Weighted Anderson clusters for the spin-½ Heisenberg J₁–J₂ chain with four-spin exchange

Each site n ∈ ℤ has a spin Sₙ of length ½ (ħ = 1), and

H = Σₙ [Sₙ·Sₙ₊₁ + Sₙ·Sₙ₊₂ + 4 (Sₙ·Sₙ₊₁)(Sₙ₊₂·Sₙ₊₃)].

Bound the ground-state energy per site, e, by sharing each coupling among its copies in a finite cluster, equally and then optimally.

Gaps come from the printed, rounded bounds.

If the translates of K add up to H, then e is at least K's lowest level. All bounds are verified and rounded outwards. On S₁…S₄, equal shares give

K = (1/3) (S₁·S₂ + S₂·S₃ + S₃·S₄) + (1/2) (S₁·S₃ + S₂·S₄) + 4 (S₁·S₂)(S₃·S₄).

For total spin 1, with S₁ + S₂ and S₁ + S₂ + S₃ of lengths (0, ½), (1, ½) or (1, 3/2), the matrix is [[−11/12, 0, √6/12], [0, −13/36, 13√2/36], [√6/12, 13√2/36, −17/36]]. The sectors of K begin at (9 − 2√39)/12 ≈ −0.291 for total spin 0 (2 multiplets), −13/12 for 1 (3) and 0.75 for 2 (1). So e ≥ −13/12.

The lowest multiplet has ⟨S₁·S₂⟩ = −0.25, ⟨S₂·S₃⟩ = 0.25 and ⟨S₃·S₄⟩ = −0.25. To first order, moving part of a positive coupling to a copy with a higher mean raises the level. Optimizing and rounding gives

K = 0.15 S₁·S₂ + 0.7 S₂·S₃ + 0.15 S₃·S₄ + 0.5 S₁·S₃ + 0.5 S₂·S₄ + 4 (S₁·S₂)(S₃·S₄).

For total spin 1, with S₁ + S₂ and S₁ + S₂ + S₃ of lengths (0, ½), (1, ½) or (1, 3/2), the matrix is [[−33/40, 11√3/120, √6/12], [11√3/120, −23/40, 3√2/10], [√6/12, 3√2/10, −7/20]]. The sectors of K begin at (15 − 3√73)/20 ≈ −0.532 for total spin 0, −(17 + √365)/40 ≈ −0.903 for 1 and 0.75 for 2. So e ≥ −0.903. This cluster's −0.902 in the table below uses the shares before rounding.

Matrix-product states of bond dimension χ give e ≤ −0.600 (χ = 2), −0.644 (χ = 4), −0.668 (χ = 8) and −0.671 (χ = 16 to 48). The table has each cluster's lower bound with equal shares, that level's total spin, and the bound with optimized shares. A gap is the distance to −0.671 as a fraction of |e| ≈ 0.671.

cluster | states | equal shares | total spin | gap | optimized | gap | time
S₁…S₄ | 16 | −13/12 | 1 | 61% | −0.902 | 34% | 0.01 s
S₁…S₅ | 32 | −1.067 | ½ | 59% | −0.858 | 28% | 0.01 s
S₁…S₆ | 64 | −0.913 | 1 | 36% | −0.833 | 24% | 0.02 s
S₁…S₇ | 128 | −0.836 | 3/2 | 25% | −0.790 | 18% | 0.02 s
S₁…S₈ | 256 | −0.842 | 0 | 25% | −0.760 | 13% | 0.2 s
S₁…S₉ | 512 | −0.814 | 3/2 | 21% | −0.730 | 8.8% | 0.3 s
S₁…S₁₀ | 1024 | −0.772 | 2 | 15% | −0.718 | 7.0% | 1 s
S₁…S₁₁ | 2048 | −0.762 | ½ | 14% | −0.709 | 5.7% | 3 s
S₁…S₁₂ | 4096 | −0.765 | 2 | 14% | −0.703 | 4.8% | 6 s
S₁…S₁₃ | 8192 | −0.761 | 5/2 | 13% | −0.698 | 4.0% | 15 s
S₁…S₁₄ | 16384 | −0.736 | 3 | 9.7% | −0.710 (unconverged) | 5.8% | 26 s

So −0.698 ≤ e ≤ −0.671. The lower bound comes from the row S₁…S₁₃, by a separate certificate that is not printed. Optimized, S₁…S₉ already beats the −0.736 of 14 spins with equal shares. On S₁…S₁₁ optimizing gains 0.053. With the rest kept equal, reweighting Sₙ·Sₙ₊₁ and Sₙ·Sₙ₊₂ alone recovers 97% of the unrounded gain; (Sₙ·Sₙ₊₁)(Sₙ₊₂·Sₙ₊₃) alone, 56% (separate gains need not add up).

On S₁…S₁₃, the rounded shares below, listed from left to right, prove e ≥ −0.700. This cluster's −0.698 in the table above uses the shares before rounding. At the optimum, some state of the lowest level gives all copies of a term one mean. The means are uncertified.

term | copies' means at equal shares | new shares | common mean at the optimum | trial state
Sₙ·Sₙ₊₁ | −0.61, −0.01, 0.17, −0.31, −0.44, 0.11, 0.11, −0.44, −0.31, 0.17, −0.01, −0.61 | −0.01, 0.02, 0.04, 0.12, 0.14, 0.2, 0.18, 0.15, 0.11, 0.04, 0.02, −0.01 | −0.153 | −0.149
Sₙ·Sₙ₊₂ | −0.10, −0.09, −0.13, 0.09, −0.10, −0.02, −0.10, 0.09, −0.13, −0.09, −0.10 | 0.03, 0.07, 0.08, 0.11, 0.13, 0.16, 0.13, 0.11, 0.08, 0.07, 0.03 | −0.054 | −0.043
(Sₙ·Sₙ₊₁)(Sₙ₊₂·Sₙ₊₃) | −0.16, −0.12, −0.13, −0.11, −0.12, −0.12, −0.11, −0.13, −0.12, −0.16 | 0.21, 0.31, 0.42, 0.46, 0.59, 0.6, 0.48, 0.41, 0.31, 0.21 | −0.123 | −0.120

Periodic rings have the uncertified energies per site −0.6798 for 14 sites (inside [−0.698, −0.671]), −0.6760 for 15 (inside) and −0.6568 for 16 (above).

With coupling J on (Sₙ·Sₙ₊₁)(Sₙ₊₂·Sₙ₊₃), the cluster S₁…S₄ has these rounded best shares. The upper bounds use χ ≤ 16.

J | equal-share bound | shares of Sₙ·Sₙ₊₁ | Sₙ·Sₙ₊₂ | e ≥ | e ≤
1 | −0.570 | 0.375, 0.25, 0.375 | 0.5, 0.5 | −0.5625 | −0.398
2 | −17/24 | 0.2, 0.6, 0.2 | 0.5, 0.5 | −0.597 | −0.469
6 | −35/24 | 0.1, 0.8, 0.1 | 0.5, 0.5 | −1.256 | −0.916
8 | −11/6 | 0.1, 0.8, 0.1 | 0.5, 0.5 | −1.6 | −1.166